A few dressed operators in place of all of T1 and T2: the valence electrons of CCl at 3.30 Å

CCl, with its nuclei 3.30 Å apart along z. We keep 11 electrons in 8 localized ROHF/cc-pVDZ orbitals of the doublet, and freeze the other 12. Filled in the mean field: 1 = s(Cl), 2 = s(C), 3 = px(Cl), 4 = py(Cl), 5 = σ(C–Cl). Half filled: 6 = px(C). Empty: 7 = σ*(C–Cl), 8 = py(C).

H = Σ h_pq E_pq + ½ Σ (pq|rs)(E_pq E_rs − δ_qr E_ps), where E_pq = a_p†a_q + b_p†b_q, and a and b annihilate up and down electrons. Our bounds are for this finite model, defined by these rounded integrals, with h_pq = h_qp, (pq|rs) = (qp|rs) = (rs|pq) and all others zero. Repulsion integrals under 3 were replaced by their mean field. All energies are in millihartree.
h11 = −4642, h22 = −3403, h33 = −3941, h44 = −3939, h55 = −3743, h66 = −3081, h77 = −3341, h88 = −3059, h12 = −2, h15 = −122, h17 = 61, h25 = −81, h27 = −162, h36 = 26, h48 = 42, h57 = 377
(11|11) = 579, (11|22) = 154, (11|33) = 522, (11|44) = 522, (11|55) = 426, (11|66) = 155, (11|77) = 252, (11|88) = 155, (22|22) = 598, (22|33) = 155, (22|44) = 155, (22|55) = 253, (22|66) = 591, (22|77) = 489, (22|88) = 580, (33|33) = 519, (33|44) = 462, (33|55) = 385, (33|66) = 155, (33|77) = 237, (33|88) = 155, (44|44) = 518, (44|55) = 385, (44|66) = 155, (44|77) = 237, (44|88) = 156, (55|55) = 392, (55|66) = 248, (55|77) = 311, (55|88) = 246, (66|66) = 632, (66|77) = 472, (66|88) = 557, (77|77) = 462, (77|88) = 464, (88|88) = 609
(13|13) = 113, (14|14) = 113, (15|15) = 79, (17|17) = 28, (25|25) = 23, (26|26) = 123, (27|27) = 93, (28|28) = 120, (34|34) = 29, (35|35) = 21, (37|37) = 7, (45|45) = 21, (47|47) = 7, (56|56) = 6, (57|57) = 126, (58|58) = 6, (67|67) = 25, (68|68) = 32, (78|78) = 25
(11|15) = −12, (11|17) = 8, (11|25) = 7, (11|27) = 21, (11|36) = −10, (11|48) = −15, (11|57) = −150, (22|15) = 18, (22|17) = −16, (22|25) = −6, (22|27) = −10, (22|36) = 9, (22|48) = 14, (22|57) = 160, (33|15) = 3, (33|25) = 7, (33|27) = 20, (33|36) = −10, (33|48) = −13, (33|57) = −125, (44|15) = 3, (44|25) = 7, (44|27) = 20, (44|36) = −8, (44|48) = −15, (44|57) = −125, (55|15) = 22, (55|17) = −12, (55|25) = 12, (55|27) = 25, (55|36) = −4, (55|48) = −6, (55|57) = −70, (66|15) = 18, (66|17) = −15, (66|27) = 3, (66|36) = 10, (66|48) = 13, (66|57) = 151, (77|15) = 17, (77|17) = −14, (77|25) = 6, (77|27) = 13, (77|36) = 5, (77|48) = 7, (77|57) = 96, (88|15) = 18, (88|17) = −15, (88|27) = 3, (88|36) = 8, (88|48) = 15, (88|57) = 148
(13|16) = −3, (13|26) = 3, (13|35) = 5, (13|37) = −3, (14|18) = −5, (14|28) = 3, (14|45) = 5, (14|47) = −3, (15|17) = −47, (15|25) = 4, (15|27) = 4, (15|57) = 4, (17|57) = −5, (23|26) = 3, (24|28) = 4, (25|27) = 46, (26|67) = 5, (27|57) = −4, (28|78) = 5, (35|37) = −12, (36|57) = 7, (45|47) = −12, (48|57) = 10, (56|67) = 12, (58|78) = 12

Can we bound the energy E of the lowest doublet to within 3 with a few well-chosen sums of cubic operators? The variational 2-RDM (two-electron reduced density matrix) lower bound, or bootstrap, is a semidefinite program. Its unknowns are the one- and two-body moments (expectation values), and it minimizes ⟨H⟩ under conditions that the true state meets. The moments that it finds, the minimizer, need not be those of any state. They can be taken real, and averaged over spin rotations and the changes of orbitals' signs that leave H unchanged. For an open shell, averaging over rotations makes the program smaller but the bound weaker. We start with the sum rules ⟨N⟩ = 11, ⟨E_pq N⟩ = 11⟨E_pq⟩ and ⟨S²⟩ = ¾, and with ⟨O†O⟩ ≥ 0 for every O that removes two electrons (the P condition), adds two (Q) or moves one (G). The three-index conditions T1 and T2 are large, so we impose them only on a few chosen operators, such as eigenvectors of their matrices at the current minimizer. Each can give a separate inequality, or a row of a small matrix, which covers their combinations too. At each step we try further conditions, shortlist them by their results, and from that list keep the cheapest that meets the target, or else the cheapest that gains at least half as much as the best.

For orbital 1, say, α1 = a1†a1, β1 = b1†b1, α1′ = 1 − α1, n1 = E11, m1 = 2 − n1, q1 = n1 − 1, S1 is its spin, and z1 and s1 project on zero and single occupation. A configuration lists the number of electrons in each orbital. The upper bound comes from a trial state, here the lowest doublet eigenvector, at −24559.06. Its main configurations, with their weights rounded down, are 22222001 53.3%, 22221011 27.4%, 22220021 15.3%, 20222201 1.3%, 20221211 0.67%, 20220221 0.37%. Numbers are computed in floating point unless they are called proved. Proved bounds are rounded outwards. Unproved energies and gains can be off by 1 in their last digit, as we round them so that they add up. Working uses the printed numbers, an expectation value given without working uses the unrounded moments, and a 0 may be a small number rounded.

Step 1. P, Q and G give −24576.71, which leaves a gap of 17.65. We show a few of the moments, rounded, in units of 10⁻³. We mostly pick ones that differ a lot from the trial state's, or that a test below depends on.
moment | meaning | trial state | minimizer
n6 | electrons in px(C) | 54 | 460
q8 | excess electrons in py(C) | 1 | −267
s8 | py(C) singly occupied | 999 | 718
n6q8 | electrons in px(C) times excess electrons in py(C) | 0 | −270
S6·S8 | spin correlation of px(C) and py(C) | 1 | 47
E75 | an electron from σ(C–Cl) to σ*(C–Cl) | 167 | 147
E82² | a pair from s(C) to py(C) | 0 | −157
Against the trial state, the minimizer changes the terms of H that move no electrons by +38.2. Among the others, it saves most on moving an electron from σ(C–Cl) to σ*(C–Cl) (−22.9), then a pair from s(C) to py(C) (−18.8), then a pair from s(C) to σ*(C–Cl) (−9.7).

Erdahl's T1 condition is ⟨O†O + OO†⟩ ≥ 0 for any sum O of products of three annihilators. The three-body terms cancel. T2 is like T1, but for products of a creator followed by two annihilators.
We count one eigenvector for each spin multiplet, and mark the quartets with a star. T1's lowest eigenvalues are −36, −34, −32, −26, −24, −21, −14, −14, −9.8*, −6.9*, −6.7, −3.2, −3.0, −2.9. T2's lowest eigenvalues are −64, −56*, −56*, −53, −51, −50, −46*, −45, −40, −38, −31, −31, −28*, −27. The lowest eigenvector of T2 begins 0.67 a7†a8b7 − 0.43 a7†b8a7 + 0.25 a7†a8b5 + 0.24 a8†b8a8 + 0.23 b7†b8b7. These terms carry 81% of its weight, and on their own give ⟨O†O + OO†⟩ = −9.

To find the numbered tests, we scan thousands of simple three-index inequalities at the minimizer, and pick a few that it breaks, favouring short ones with a large estimated gain.

(1) This tests the spins and occupations of s(C), px(C) and py(C) with the T1 operators u = a2a6b8 and v = a2b6a8, writing (u,v) for ⟨u†v + vu†⟩.
(u,u) = ⟨α2α6β8 + α2′α6′β8′⟩ = ⟨¼ m2 + ¼ n6 − ¼ m2n6 − ¼ m2q8 + ¼ n6q8 + ⅓ S2·S6 − ⅓ S2·S8 − ⅓ S6·S8⟩ = ¼(153) + ¼(460) − ¼(214) − ¼(26) + ¼(−270) + ⅓(22) − ⅓(31) − ⅓(47) ≈ 7.1
(v,v) = ⟨α2β6α8 + α2′β6′α8′⟩ = ⟨¼ m2 + ¼ n6 − ¼ m2n6 − ¼ m2q8 + ¼ n6q8 − ⅓ S2·S6 + ⅓ S2·S8 − ⅓ S6·S8⟩ = ¼(153) + ¼(460) − ¼(214) − ¼(26) + ¼(−270) − ⅓(22) + ⅓(31) − ⅓(47) ≈ 13.1
(u,v) = ⟨−a6†b8†b6a8⟩ = ⟨⅔ S6·S8⟩ = ⅔(47) ≈ 31
For O = u − v, (O,O) = 7.1 + 13.1 − 2(31) ≈ −42, which is impossible. The trial state gives 3.5.

T2′ extends T2 by letting each of its two squares add its own single annihilators, on any of the same orbitals, to O. Three sets in braces give the orbitals for each of O's three factors. Eigenvectors halfway to the trial state are taken at the mean of its moments and the minimizer's.
A condition's cost is its number of Lagrange multipliers: one for an equation or inequality, and r(r + 1)/2 for each spin block with r rows, which makes 6304 for P, Q and G. Its gain is the rise in the bound when we add it and solve again.
To search for good orbitals for a type of condition, we estimate the gains of many choices, solve with up to three of the most promising, and list the best. Other candidates may just take the orbitals of a numbered test. In all we solve with 12 conditions, and list 11.
condition | cost | gain
lowest T2 eigenvector | 1 | 0.32
(1) with any coefficients | 3 | 1.24
12 lowest T1 eigenvectors as separate inequalities | 12 | 2.60
12 lowest T2 eigenvectors as separate inequalities | 12 | 5.23
23 lowest T1 eigenvectors as separate inequalities | 23 | 2.61
12 lowest T2 eigenvectors as one matrix | 51 | 8.32
12 lowest T1 eigenvectors as one matrix | 58 | 4.07
12 lowest T1 eigenvectors halfway to the trial state as one matrix | 58 | 4.18
T2 on {2}†{2,5}{2,7,8} | 81 | 8.47
24 lowest T2 eigenvectors as one matrix | 172 | 10.78
T2′ on the commutators [H, a_p] | 300 | 0.00
We keep the 12 lowest T2 eigenvectors as one matrix, and the gap falls to 9.33.

Step 2. The unit is now 10⁻⁴.
moment | meaning | trial state | minimizer
n6 | electrons in px(C) | 543 | 5129
s8 | py(C) singly occupied | 9993 | 6695
z2 | s(C) empty | 253 | 429
S2·S8 | spin correlation of s(C) and py(C) | 6 | 151
E75 | an electron from σ(C–Cl) to σ*(C–Cl) | 1675 | 1017

T1's lowest eigenvalues are −288, −252, −202, −172, −125*, −115, −71, −52, −31, −15, −10, −4.0, −3.4, −3.2. T2's lowest eigenvalues are −358*, −328, −325, −278*, −270, −252, −213, −203, −191*, −163, −155, −131*, −122, −74. The lowest eigenvector of T2 begins 0.78 a5†b7b5 + 0.31 a5†b7b2 + 0.27 a6†b7b6 − 0.23 a6†b6b5 + 0.22 a5†b5b2. These terms carry 88% of its weight, and on their own give ⟨O†O + OO†⟩ = −41.

(2) This tests the spins and occupations of s(C) and py(C) with the T2′ operators u = b2†a2b8, v = α2′a8 and w = β2′a8.
(u,u) = ⟨α2β2′β8 + α2′β2β8′⟩ = ⟨½ m2 − z2 − ⅔ S2·S8⟩ = ½(952) − 429 − ⅔(151) ≈ −54, which is already impossible
(v,v) = ⟨α2′α8 + α2′α8′⟩ = ⟨½ m2⟩ = ½(952) = 476
(w,w) = ⟨β2′α8 + β2′α8′⟩ = ⟨½ m2⟩ = ½(952) = 476
(u,v) = ⟨−a2†b8†b2a8⟩ = ⟨⅔ S2·S8⟩ = ⅔(151) ≈ 101
(u,w) = ⟨a2†b8†b2a8⟩ = ⟨−⅔ S2·S8⟩ = −⅔(151) ≈ −101
(v,w) = ⟨α2′β2′⟩ = ⟨z2⟩ = 429
For O = 2u − v + w, (O,O) = 4(−54) + 476 + 476 − 4(101) + 4(−101) − 2(429) = −930, which is impossible. The trial state gives 49.

We solve with 11 conditions, and list 10.
condition | cost | gain
(2) alone | 1 | 0.97
12 lowest T1 eigenvectors as separate inequalities | 12 | 1.29
12 lowest T2 eigenvectors as separate inequalities | 12 | 2.25
18 lowest T1 eigenvectors as separate inequalities | 18 | 1.35
24 lowest T2 eigenvectors as separate inequalities | 24 | 2.26
7 lowest T1 eigenvectors halfway to the trial state as one matrix | 28 | 1.94
12 lowest T2 eigenvectors as one matrix | 46 | 2.46
12 lowest T1 eigenvectors as one matrix | 67 | 1.87
12 lowest T2 eigenvectors in one matrix with those kept | 181 | 3.80
T2 on {2,5,7}†{2}{4,6,8} | 216 | 3.47
We keep the 12 lowest T2 eigenvectors as separate inequalities, and the gap falls to 7.08.

Step 3.
moment | meaning | trial state | minimizer
n6 | electrons in px(C) | 543 | 3537
s8 | py(C) singly occupied | 9993 | 7627
z2 | s(C) empty | 253 | 345
S2·S8 | spin correlation of s(C) and py(C) | 6 | 73
E75 | an electron from σ(C–Cl) to σ*(C–Cl) | 1675 | 1329

T1's lowest eigenvalues are −195, −194, −175, −144, −123, −87, −41, −38, −36, −24, −16, −16, −6.5, −6.0. T2's lowest eigenvalues are −231, −183, −171, −164, −133*, −127, −100, −99*, −86, −79, −76*, −72*, −67*, −57. The lowest eigenvector of T2 begins 0.36 a2†a7b2 + 0.35 a2†a5b2 + 0.30 a2†a7b5 − 0.28 a2†b7a2 + 0.24 b5†b5b2. These terms carry 48% of its weight, and on their own give ⟨O†O + OO†⟩ = 1168, so the small terms are what makes it negative.

(3) This tests the spins and occupations of s(C) and py(C) with the T2′ operators u = a2E28, v = m2a8 and w = E78a2.
(u,u) = ⟨m2 − z2 − 2 S2·S8⟩ = 246
(v,v) = ⟨m2 + 2 z2⟩ = 1425
(w,w) = ⟨1 − ½ m2 − ½ n7 + q8 + ½ m2n7 − ½ m2q8 − ½ n7q8 − 2 S7·S8⟩ = 4414
(u,v) = ⟨½ m2 + z2⟩ = 713
(u,w) = ⟨½ E72m2 + E82E78⟩ = −356
(v,w) = ⟨−½ E72m2 + ½ E82E78⟩ = −154
For O = 16u − 8v + w, (O,O) = 256(246) + 64(1425) + 4414 − 256(713) + 32(−356) − 16(−154) = −32866, which is impossible. The trial state gives 12115. Mixing in 32866/44981 ≈ 73% of the trial state would repair it, so alone it can close at most that much of the gap.

condition | cost | gain
lowest T1 eigenvector | 1 | 0.42
(3) alone | 1 | 1.03
12 lowest T1 eigenvectors as separate inequalities | 12 | 1.22
12 lowest T2 eigenvectors as separate inequalities | 12 | 0.68
24 lowest T2 eigenvectors as separate inequalities | 24 | 0.68
8 lowest T1 eigenvectors halfway to the trial state as one matrix | 36 | 1.54
12 lowest T2 eigenvectors as one matrix | 46 | 0.95
12 lowest T1 eigenvectors as one matrix | 78 | 1.34
T1 on {6}{2,7}{5,7,8} | 81 | 1.33
12 lowest T2 eigenvectors in one matrix with those kept | 391 | 2.43
We keep the 12 lowest T1 eigenvectors as separate inequalities, and the gap falls to 5.86.

Step 4.
moment | meaning | trial state | minimizer
n6 | electrons in px(C) | 543 | 3804
s8 | py(C) singly occupied | 9993 | 7292
z2 | s(C) empty | 253 | 315
S2·S8 | spin correlation of s(C) and py(C) | 6 | 68
E75 | an electron from σ(C–Cl) to σ*(C–Cl) | 1675 | 1382
Against the trial state, the minimizer changes the terms of H that move no electrons by +14.2. Among the others, it saves most on moving an electron from σ(C–Cl) to σ*(C–Cl) (−14.7), then a pair from s(C) to py(C) (−11.7).

T1's lowest eigenvalues are −120, −119, −115, −103, −93, −34, −23, −23, −20, −8.0, −7.1, −3.2, −0.9, −0.6. T2's lowest eigenvalues are −163, −132, −113, −100, −92*, −91, −86*, −76, −74, −60, −54*, −46, −43*, −32. The lowest eigenvector of T2 begins 0.62 a2†a8b2 − 0.31 a2†b8a2 + 0.31 b2†b8b2 − 0.26 a7†a8b7 + 0.20 a7†a8b2. These terms carry 68% of its weight, and on their own give ⟨O†O + OO†⟩ = 55.

(4) This tests the spins and occupations of s(C) and py(C) with the T2′ operators u = a2E28, v = m2a8 and w = E52a8.
(u,u) = ⟨m2 − z2 − 2 S2·S8⟩ = 220
(v,v) = ⟨m2 + 2 z2⟩ = 1300
(w,w) = ⟨½ m2 + ½ m5 − ½ m2m5 − ½ m2q8 + ½ m5q8 − 2 S2·S5⟩ = 2680
(u,v) = ⟨½ m2 + z2⟩ = 650
(u,w) = ⟨½ E52m2 − ½ E82E58⟩ = 6
(v,w) = ⟨½ E52 + E52m2 + ½ E52q8⟩ = 409
For O = 16u − 8v + w, (O,O) = 256(220) + 64(1300) + 2680 − 256(650) + 32(6) − 16(409) = −30552, which is impossible. The trial state gives 6211.

We solve with 11 conditions, and list 10.
condition | cost | gain
lowest T1 eigenvector | 1 | 0.09
lowest T2 eigenvector | 1 | 0.14
(4) with any coefficients | 6 | 0.70
12 lowest T1 eigenvectors as separate inequalities | 12 | 0.30
12 lowest T2 eigenvectors as separate inequalities | 12 | 0.58
12 lowest T2 eigenvectors as one matrix | 51 | 0.66
12 lowest T1 eigenvectors as one matrix | 78 | 0.41
T1 on {2,6}{6,8}{2,5,7,8} | 281 | 0.49
12 lowest T1 eigenvectors in one matrix with those kept | 300 | 0.72
12 lowest T2 eigenvectors in one matrix with those kept | 406 | 2.19
We keep the 12 lowest T2 eigenvectors in one matrix with those kept, and the gap falls to 3.67.

Step 5.
moment | meaning | trial state | minimizer
n6 | electrons in px(C) | 543 | 2501
s8 | py(C) singly occupied | 9993 | 8490
z2 | s(C) empty | 253 | 293
S2·S8 | spin correlation of s(C) and py(C) | 6 | 26
E75 | an electron from σ(C–Cl) to σ*(C–Cl) | 1675 | 1439

T1's lowest eigenvalues are −99, −69, −39, −38, −29, −28, −20, −15, −14, −11, −7.6, −5.4, −0.5, −0.4. T2's lowest eigenvalues are −92, −65, −62, −56, −51, −36, −32, −29*, −26, −23*, −20*, −16, −14*, −13*. The lowest eigenvector of T1 begins 0.90 b8a8b2 + 0.33 b8a8b5 − 0.25 b6a6b2 + 0.05 a7b5b2 + 0.05 b8a8b7. These terms carry 99% of its weight, and on their own give ⟨O†O + OO†⟩ = −91.

(5) This tests the spins and occupations of s(C) and py(C) with the T2′ operators u = a2E28, v = m2a8 and w = E24a7.
(u,u) = ⟨m2 − z2 − 2 S2·S8⟩ = 622 − 293 − 2(26) = 277
(v,v) = ⟨m2 + 2 z2⟩ = 622 + 2(293) = 1208
(w,w) = ⟨m4 − ½ m2m4 + ½ m2n7 − ½ m4n7 − 2 S2·S4⟩ = 107 − ½(54) + ½(374) − ½(120) − 2(−4) = 215
(u,v) = ⟨½ m2 + z2⟩ = ½(622) + 293 = 604
(u,w) = ⟨½ E72E48⟩ = ½(−57) = −28.5
(v,w) = ⟨−½ E42E78⟩ = −½(9) = −4.5
For O = 8u − 4v + w, (O,O) = 64(277) + 16(1208) + 215 − 64(604) + 16(−28.5) − 8(−4.5) = −1805, which is impossible. The trial state gives 953. So alone it can close at most 1805/2758 ≈ 65% of the gap.

We solve with 11 conditions, and list 10.
condition | cost | gain
lowest T1 eigenvector | 1 | 0.09
lowest T2 eigenvector | 1 | 0.05
(5) alone | 1 | 0.06
12 lowest T1 eigenvectors as separate inequalities | 12 | 0.33
12 lowest T2 eigenvectors as separate inequalities | 12 | 0.26
12 lowest T2 eigenvectors as one matrix | 51 | 0.42
12 lowest T1 eigenvectors as one matrix | 78 | 0.46
T2 on {2}†{4,8}{2,5,7} | 99 | 0.27
12 lowest T1 eigenvectors in one matrix with those kept | 300 | 0.66
12 lowest T2 eigenvectors in one matrix with those kept | 721 | 0.91
We keep the 12 lowest T2 eigenvectors in one matrix with those kept, and the gap falls to 2.76.

These five additions cost 1202, and meet the target. Leaving out each addition in turn would lose 0.00, 0.00, 0.64, 0.00 and 0.91. So step 4's addition, the costliest that the target can spare, could now be dropped, which would save 406 and leave a gap of 2.76. For comparison, P, Q and G would leave 12.48 with all of T1 at a cost of 15792, or 0.51 with all of T2′ at a cost of 164856.

For the member of the multiplet with Sz = S, which S₊ annihilates, instead of the average over rotations, P, Q and G alone would cost 18200 and leave an energy gap of 6.47.

For the conditions that we kept, the Lagrange multipliers write H as a constant plus terms with nonnegative expectation values (a sum-of-squares certificate, too long to print). Rounding them and the trial state, checking in exact arithmetic and rounding the result outwards proves −24561.83 ≤ E ≤ −24559.06.
Evaluating the certificate in the trial state shows where the remaining gap is, rounded so as to add up: 0.47 in P, 0.30 in Q, 0.46 in G, 0.20 in step 3's addition and 1.33 in step 5's addition. The other conditions have under 0.01 each.